Three strictly correlated electrons in a row of two model atoms

On a continuous line, the density ρ is a sum of normalized peaks, with weights 2 for exp(−3|x|) and 1 for exp(−2|x − 4|). Pairs at distance d repel with w = 1/d. V is the least mean repulsion of any plan, a joint distribution of the three positions with density ρ.

Bounds on the repulsion are rounded outwards (lower ones down, upper ones up), but the terms of a sum to the nearest. Gaps come from the printed numbers.

Let N(x) be the mean number to the left of x. For falling, convex w, Seidl's plan is optimal (Colombo, De Pascale and Di Marino): draw t uniformly from (0, 1), and put the electrons where N(x) = t, t + 1 and t + 2. It keeps the count in every interval as steady as whole numbers allow. Here the electrons' territories meet at x = 0.00 and 1.74.

To bound its energy, cut t into K equal slices. Since w is convex, a pair's mean repulsion in a slice is at least w at its mean distance (Jensen), and at most the chord of w there, drawn across all distances that the positions' ranges allow (w at the least, if they are unbounded). For K = 5, with the chords from unrounded positions:
t | ranges of the positions | mean positions | repulsion ≥ | ≤
0 to 0.2 | −∞ to −0.54, 0.00 to 0.07, 1.74 to 3.54 | −0.87, 0.04, 3.06 | 1.099 + 0.254 + 0.331 ≥ 1.68 | 2.68
0.2 to 0.4 | −0.54 to −0.31, 0.07 to 0.17, 3.54 to 3.89 | −0.408, 0.120, 3.735 | 1.894 + 0.241 + 0.277 ≥ 2.41 | 2.61
0.4 to 0.6 | −0.31 to −0.17, 0.17 to 0.31, 3.89 to 4.11 | −0.233, 0.233, 4.000 | 2.146 + 0.236 + 0.265 ≥ 2.64 | 2.84
0.6 to 0.8 | −0.17 to −0.07, 0.31 to 0.54, 4.11 to 4.46 | −0.120, 0.407, 4.265 | 1.898 + 0.228 + 0.259 ≥ 2.38 | 2.58
0.8 to 1 | −0.07 to 0.00, 0.54 to 1.74, 4.46 to ∞ | −0.036, 0.848, 4.958 | 1.131 + 0.200 + 0.243 ≥ 1.57 | 2.10

Averaging over the slices, with the last upper bound standing for V in gap/V:
K | V ≥ | V ≤ | gap/V | time
1 | 2.01 | no bound | – | 0.01 s
2 | 2.01 | 4.64 | 120% | 0.01 s
5 | 2.136 | 2.562 | 20% | 0.02 s
20 | 2.178 | 2.217 | 1.8% | 0.07 s
100 | 2.18223 | 2.18512 | 0.13% | 0.3 s
500 | 2.182527 | 2.182811 | 0.013% | 1 s

The dual certificate is the Kantorovich potential u, whose slope at x is the leftward force from the other electrons when one is at x. With u(−∞) = 0, uncertified and from unrounded positions:
x | ρ | N(x) | the others | u′ | u
−1.5 | 0.033 | 0.011 | 0.0, 2.2 | 0.52 | 0.97
−1 | 0.15 | 0.050 | 0.0, 2.8 | 1.03 | 1.33
−0.5 | 0.67 | 0.223 | 0.1, 3.6 | 2.99 | 2.23
0 | 3.0 | 1.000 | −2.9, 1.7 | 0.21 | 4.06
0.5 | 0.67 | 1.777 | −0.1, 4.4 | −2.87 | 2.29
1 | 0.15 | 1.951 | 0.0, 5.2 | −0.91 | 1.46
1.5 | 0.040 | 1.992 | 0.0, 6.1 | −0.40 | 1.16
2 | 0.026 | 2.007 | −1.7, 0.0 | −0.32 | 0.99
2.5 | 0.051 | 2.024 | −1.2, 0.0 | −0.23 | 0.85
3 | 0.14 | 2.068 | −0.9, 0.0 | −0.18 | 0.75
3.5 | 0.37 | 2.184 | −0.6, 0.1 | −0.15 | 0.67
4 | 1.0 | 2.500 | −0.2, 0.2 | −0.13 | 0.60
4.5 | 0.37 | 2.816 | −0.1, 0.6 | −0.11 | 0.54
5 | 0.14 | 2.932 | 0.0, 0.9 | −0.10 | 0.49
5.5 | 0.050 | 2.975 | 0.0, 1.2 | −0.09 | 0.44

Moving the peaks, with their shapes fixed (K = 200):
centres | V ≥ | V ≤
0, 2 | 2.7545 | 2.7558
0, 3 | 2.3668 | 2.3680
0, 6 | 2.0072 | 2.0085
0, 8 | 1.9221 | 1.9235